TM gap above band 2 of a rectangular photonic crystal of square rods, with plane group pm

Light in the plane of an infinite crystal obeys −∇²E = (2πν)² εE, for the field perpendicular to the plane, where ν is 1 over the vacuum wavelength. The cell is spanned by perpendicular vectors of lengths 1 and 0.8. With centres in fractional coordinates, ε = 12 in a square of side 0.3 (parallel to the axes) centred at (1/2, 0); ε = 12 in a square of side 0.22 (parallel to the axes) centred at (0, 3/4); and ε = 2 elsewhere. Bound max ν₂(k) and min ν₃(k) over the Brillouin zone.

Bounds, including that on |k|, are rounded outwards (lower ones down, upper ones up). So are the percentages that bound gap/midgap, which come from the printed bounds on ν.

Wave vectors are listed in the reciprocal basis, so exp(2πi G·r) is periodic for integers G = (h, j), and |G|² = h² + 1.5625j². The squares fill f = 0.3²/0.8 ≈ 0.1125 and 0.22²/0.8 ≈ 0.06050 of the cell. So ε has mean 3.730 and Fourier coefficients 10 × Σ f F S, where F is the product of sin x/x at x = π × side × each Cartesian component of G, and S is the mean of exp(−2πi G·r) over the centres. These are the first few, with each entry calculated from unrounded values:

G | G² | F | S | coefficient
(1, 0) | 1 | 0.858, 0.922 | −1, 1 | −0.408
(0, 1) | 1.5625 | 0.784, 0.880 | 1, i | 0.882 + 0.532i
(1, 1) | 2.5625 | 0.673, 0.812 | −1, i | −0.757 + 0.491i
(2, 0) | 4 | 0.505, 0.711 | 1, 1 | 0.998
(2, 1) | 5.5625 | 0.396, 0.625 | 1, i | 0.445 + 0.378i
(0, 2) | 6.25 | 0.300, 0.572 | 1, −1 | −0.008
(1, 2) | 7.25 | 0.258, 0.527 | −1, −1 | −0.609

Write [g] for a function's matrix in the kept plane waves. Ritz's method, with [ε], gives upper bounds. By Cauchy–Schwarz, multiplication by a positive g is at least the operator that is [1/g]⁻¹ on those waves and 0 on the rest. Apply that to g = c − ε, with a constant c > 12. The omitted waves then decouple and see ε = c. So replacing [ε] by c − [1/g]⁻¹ gives lower bounds, so long as each omitted wave has |k + G|² ≥ cν².

For example, at k = (1/2, 0) keep the two waves with |k + G|² = 0.25, the next having 1.8125. The better standing wave puts 0.1730 + 0.0408 of its square in the squares, so its Ritz value is ν² ≈ 0.25/(0.2138×12 + 0.7862×2), and ν₁ ≤ 0.246. For ν = 0.227, c ≈ 35.17, and the replacement's larger eigenvalue is c − 1/(0.2138×0.043159 + 0.7862×0.030148) ≈ 4.802, at most |k|²/ν² ≈ 4.852. So ν₁ ≥ 0.227 there.

Symmetry and time reversal leave 1/4 of the zone, a quadrilateral with corners Γ = (0, 0), X = (1/2, 0), Y = (0, 1/2) and S = (1/2, 1/2). There |k| ≤ 0.801, so c = (least omitted |G| − 0.801)²/0.65², rounded down, serves up to ν = 0.65. Where a coarse search puts the edges:

waves | next G² | c | ν₂ at (0, 1/8) | ν₃ at (3/8, 1/2) | time
15 | 6.25 | 6.83 | ≤ 0.412, no lower bound | ≤ 0.485, no lower bound | 5 ms
47 | 18.0625 | 28.1 | [0.3974, 0.4050] | [0.4648, 0.4743] | 15 ms
133 | 55.0625 | 103 | [0.4036, 0.4047] | [0.4722, 0.4734] | 90 ms
353 | 140.5625 | 289 | [0.40434, 0.40457] | [0.47299, 0.47323] | 1.1 s

With 353 waves, the symmetry points and corners have:

k | vacuum ν² | ν₂ | ν₃
Γ | 0, 1 (×2) | [0.404, 0.405] | [0.559, 0.560]
X | 1/4 (×2), 29/16 (×4) | [0.265, 0.266] | [0.608, 0.609]
Y | 0.39 (×2), 1.39 (×4) | [0.352, 0.354] | [0.497, 0.498]
S | 0.64 (×4) | [0.363, 0.364] | [0.484, 0.486]

The quadratic form is convex in k. So on a triangle, the top Ritz value in the centre's two lowest states is greatest at a corner, and bounds ν₂ from above. Five triangles give ν₂ ≤ 0.4364:

corners | its ν there
Γ, Y, (1/4, 1/4) | 0.4364, 0.4131, 0.3892
Γ, (1/4, 0), (1/4, 1/4) | 0.4274, 0.3615, 0.3767
(1/4, 0), X, (1/4, 1/4) | 0.3575, 0.2739, 0.3825
(1/4, 1/4), Y, S | 0.4035, 0.3883, 0.3998
(1/4, 1/4), X, S | 0.3804, 0.2772, 0.4048

For ν₃, take the lower-bound form, replace it by its tangent in k at the centre, and add a large penalty, of rank two, on its own two lowest states there. The least eigenvalue is then at most ν₃², and concave in k, so it's least at a corner. Five triangles give ν₃ ≥ 0.4245:

corners | its ν there
Γ, (0, 1/4), (1/4, 1/4) | 0.5434, 0.5316, 0.5146
Γ, X, (1/4, 1/4) | 0.5179, 0.5904, 0.5127
(0, 1/4), Y, (1/4, 1/4) | 0.5312, 0.4628, 0.4929
(1/4, 1/4), Y, S | 0.4930, 0.4590, 0.4364
(1/4, 1/4), X, S | 0.5155, 0.5892, 0.4245

Now bisect the worst cell repeatedly, each half keeping its parent's bound if that is better.

triangles | max ν₂ ≤ | min ν₃ ≥ | gap/midgap ≥ | time
2 + 2 | 0.4671 | 0.3817 | not proved | 0.7 s
5 + 5 | 0.4364 | 0.4245 | not proved | 2.2 s
20 + 20 | 0.4068 | 0.4677 | 13.9% | 9.4 s
80 + 80 | 0.4047 | 0.4707 | 15.0% | 38 s
240 + 80 | 0.4046 | 0.4707 | 15.1% | 52 s

So 0.4046 < ν < 0.4707 has no TM mode. Conversely ν₂ ≥ 0.40434 at (0, 1/8) and ν₃ ≤ 0.4711 at (5/16, 1/2), which encloses both edges and limits the ratio to 15.3%. Before rounding, the cutoff's uncertainty in those two levels makes up 89% of the enclosures' combined width. Those two Ritz states hold 86% and 41% of their electric energy where ε = 12.

TE modes fill this gap: band 2 runs from below 0.319 at X to above 0.571 at Γ.

With 147 waves and other sizes:

side | max ν₂ | min ν₃
0.27, 0.19 | [0.425, 0.428] | [0.491, 0.493]
0.29, 0.21 | [0.410, 0.412] | [0.477, 0.479]
0.31, 0.23 | [0.396, 0.398] | [0.461, 0.464]
0.33, 0.25 | [0.384, 0.386] | [0.446, 0.448]

Raising ε anywhere lowers every frequency, so 0.428 < ν < 0.446 stays free of TM modes even if each side errs independently by up to 0.03.